The lowest S level of four bosons on a centre of charge 5, from its neighbours in Z

Four identical spinless bosons of unit mass and charge −1 move around a fixed charge Z = 5. In the continuum and in atomic units, H = Σᵢ(pᵢ²/2 − 5/rᵢ) + Σᵢ<ⱼ 1/rᵢⱼ. The sector S has L = 0 and even parity, with multiplets at E₁ ≤ E₂ ≤ …. Separate calculations give lower bounds on E₁ for two other values of the attracting charge Z, and for each a trial state with kinetic energy at most T, ⟨Σ1/rᵢ⟩ at least A and repulsion at most B:
Z | E₁ ≥ | T | A | B
4 | −19.2745 | 19.2744 | 12.2466 | 10.4378
6 | −51.7727 | 51.7727 | 20.2501 | 17.9556
What do these prove about E₁ at Z = 5, with no new integrals?

Bounds are rounded outwards (lower ones down, upper ones up), with square roots rounded up and E₁/Z² down. Gaps come from the printed bounds.

E₁ is a minimum over states, so each row gives an upper bound T − 5A + B. Shrinking all lengths by s makes that s²T − s(5A − B), whose least value is −(5A − B)²/(4T).
From Z = 4: 5A − B = 50.7952, so E₁ ≤ −31.5208 as it stands, and E₁ ≤ −33.4660 at s ≈ 1.3177.
From Z = 6: 5A − B = 83.2949, so E₁ ≤ −31.5222 as it stands, and E₁ ≤ −33.5024 at s ≈ 0.8044.

Without repulsion the sector begins with 1s⁴ at −50, so E₁ ≥ −(2)Z² ≥ −50. Gaps below are measured from −33.5024, relative to the 16.4976 between these two.

1. In lengths 1/Z, H/Z² has a unit attracting charge and a positive repulsion of strength 1/Z. So E₁/Z² can only rise as Z falls, and E₁ ≥ (5/6)² × (−51.7727) ≥ −35.9533, a gap of 15%.
2. A minimum of linear functions of Z is concave, and lies above its chords. As 5 = (1/2)·4 + (1/2)·6, E₁ ≥ (1/2)(−19.2745) + (1/2)(−51.7727) ≥ −35.5236, a gap of 12%. Even −(2)Z² alone would lose (2) × 1 × 1 = 2.00 to this chord, against the 2.02 lost here.
3. Likewise E₁/Z² is concave in 1/Z. As 1/5 = (2/5)/4 + (3/5)/6, E₁ ≥ 25[(2/5)(−1.2046563) + (3/5)(−1.4381306)] ≥ −33.6186, a gap of 0.70%.
4. By the dilation above, √(−E₁) is a maximum of the linear functions (ZA − B)/(2√T), so it's convex in Z. Then √(−E₁) ≤ (1/2) × 4.390274 + (1/2) × 7.195325, and E₁ ≥ −33.5566, a gap of 0.33%.
5. Its slope never exceeds the limit √(2), so Z = 4 alone gives √(−E₁) ≤ 4.390274 + 1 × 1.414214, and E₁ ≥ −33.6921, a gap of 1.1%.

Thus −33.5566 ≤ E₁ ≤ −33.5024, by step 4. Uncertified, an interpolation of separate variational energies at Z = 4, 6, 10 and 18 gives E₁ ≈ −33.5228, and step 4 with those energies as inputs gives −33.5564. So of the gap of 0.0542, about 0.0204 is in the borrowed trial state, 0.0336 in the chord and 0.0002 in the given lower bounds.